XY square pyramid of five spins with a staggered mode

With Pauli matrices X, Y, Z, and no cut-off on the quanta, whose energy is the unit,
H = h + a†a + gV(a + a†), g = 0.5,
h = X₁X₂ + Y₁Y₂ + X₁X₃ + Y₁Y₃ + X₁X₄ + Y₁Y₄ + X₁X₅ + Y₁Y₅ + X₂X₃ + Y₂Y₃ + X₂X₅ + Y₂Y₅ + X₃X₄ + Y₃Y₄ + X₄X₅ + Y₄Y₅,
V = Z₁ − Z₂ − Z₃ − Z₄ − Z₅.
Enclose the lowest energy E.

Bounds, which may include a small safety margin, are rounded outwards (lower ones down, upper ones up). Gaps come from the printed numbers.

h has the lowest level −5.746. With |A|² = A†A, dropping |a + gV|² leaves h − 0.25V² ≥ −7.654, where
V² = 5 − 2(Z₁Z₂ + Z₁Z₃ + Z₁Z₄ + Z₁Z₅ − Z₂Z₃ − Z₂Z₄ − Z₂Z₅ − Z₃Z₄ − Z₃Z₅ − Z₄Z₅).
The bound ignores the commutators
C = [h, V] = 4i(X₁Y₂ − Y₁X₂ + X₁Y₃ − Y₁X₃ + X₁Y₄ − Y₁X₄ + X₁Y₅ − Y₁X₅),
D = [V, C] = −16(X₁X₂ + Y₁Y₂ + X₁X₃ + Y₁Y₃ + X₁X₄ + Y₁Y₄ + X₁X₅ + Y₁Y₅),
C†C = 128 − 32(Z₁Z₂ + Z₁Z₃ + Z₁Z₄ + Z₁Z₅ − X₂X₃ − Y₂Y₃ − X₂X₄ − Y₂Y₄ − X₂X₅ − Y₂Y₅ − X₃X₄ − Y₃Y₄ − X₃X₅ − Y₃Y₅ − X₄X₅ − Y₄Y₅).

Eigenstates have ⟨[H, Va]⟩ = ⟨(C − V)a − gV²⟩ = 0. Adding cg times this and its adjoint turns the square into |a + g(1 − c)V − gcC|², and leaves h − g²[(1 + c²)V² − c(1 − c)D + c²C†C]. Its lowest level, a lower bound on E for any c, is at least −7.490 at c = 0.02, −7.436 at 0.03, −7.383 at 0.05, −7.567 at 0.1 and −8.197 at 0.15 (near the best of eleven values tried, 10 ms in all). For c = 0.05 the operator is
h − 0.250625V² + 0.011875D − 0.000625C†C = −1.333125 + 0.81(X₁X₂ + Y₁Y₂ + X₁X₃ + Y₁Y₃ + X₁X₄ + Y₁Y₄ + X₁X₅ + Y₁Y₅) + 0.52125(Z₁Z₂ + Z₁Z₃ + Z₁Z₄ + Z₁Z₅) + 0.98(X₂X₃ + Y₂Y₃ + X₂X₅ + Y₂Y₅ + X₃X₄ + Y₃Y₄ + X₄X₅ + Y₄Y₅) − 0.50125(Z₂Z₃ + Z₂Z₄ + Z₂Z₅ + Z₃Z₄ + Z₃Z₅ + Z₄Z₅) − 0.02(X₂X₄ + Y₂Y₄ + X₃X₅ + Y₃Y₅).

The adiabatic bound works with the coordinate q = (a + a†)/2 instead. The zero-point energy of an oscillator of frequency κ gives a†a ≥ (1 − κ²)q² − (1 − κ)/2, and what is left can be minimized at each q. The lowest level of h + qV is concave in q, so it lies above its chords, and its slope is at most 5 in size. At q = 0, ±0.4, …, ±3.2 it is at least −5.746, −6.38, −7.379, −8.431, −9.52, −11.212, −13.09, −14.989, −16.904. With κ = 0.05 the worst piece is −1.822 − 4.695q + 0.9975q² − 0.475, at q ≈ 2.353, so E ≥ −7.822. A finer and wider grid gives −7.820 at κ = 0.05, and a coherent state at q = 2.4 gives E ≤ −7.329.

Ritz gives −6.230 with 1 quantum, −6.622 with 2, −6.947 with 4, −7.118 with 8 and −7.34665 with 16. From below, E ≥ x if every 32×32 pivot Fₙ = h + n − x − (n + 1)g²VFₙ₊₁⁻¹V is positive, where a completed square shows Fₙ ≥ n/2 for large n. With that and Ritz at 37 quanta, E is in [−7.3473406, −7.3473405] (70 ms). Relative to the shift from h's level (≈ 1.60) the gaps are 19% (square), 2.2% (commutator) and 30% (adiabatic).

uncertified means | h | V² | D | C†C
lowest level at c = 0 | −2.06 | 22.37 | 39.98 | 256.00
at c = 0.05 | −1.85 | 23.07 | 34.77 | 256.00
Ritz state, with ⟨a†a⟩ ≈ 5.5 | −1.78 | 23.24 | 33.11 | 256.00

As g varies, with the lower bounds on the left:
g | square | commutator (c) | adiabatic (κ) | E | coherent state
0.125 | −5.764 | −5.762 (0.05) | −5.873 (0.85) | [−5.761, −5.760] | −5.760
0.25 | −5.927 | −5.816 (0.1) | −6.147 (0.45) | [−5.805, −5.804] | −5.803
0.375 | −6.520 | −6.309 (0.1) | −6.689 (0.25) | [−6.277, −6.276] | −6.249
0.5 | −7.654 | −7.383 (0.05) | −7.820 (0.05) | [−7.348, −7.347] | −7.329
0.75 | −14.934 | −14.690 (0.03) | −15.158 (0) | [−14.665, −14.664] | −14.653
1 | −25.561 | −25.379 (0.02) | −25.862 (0) | [−25.365, −25.364] | −25.360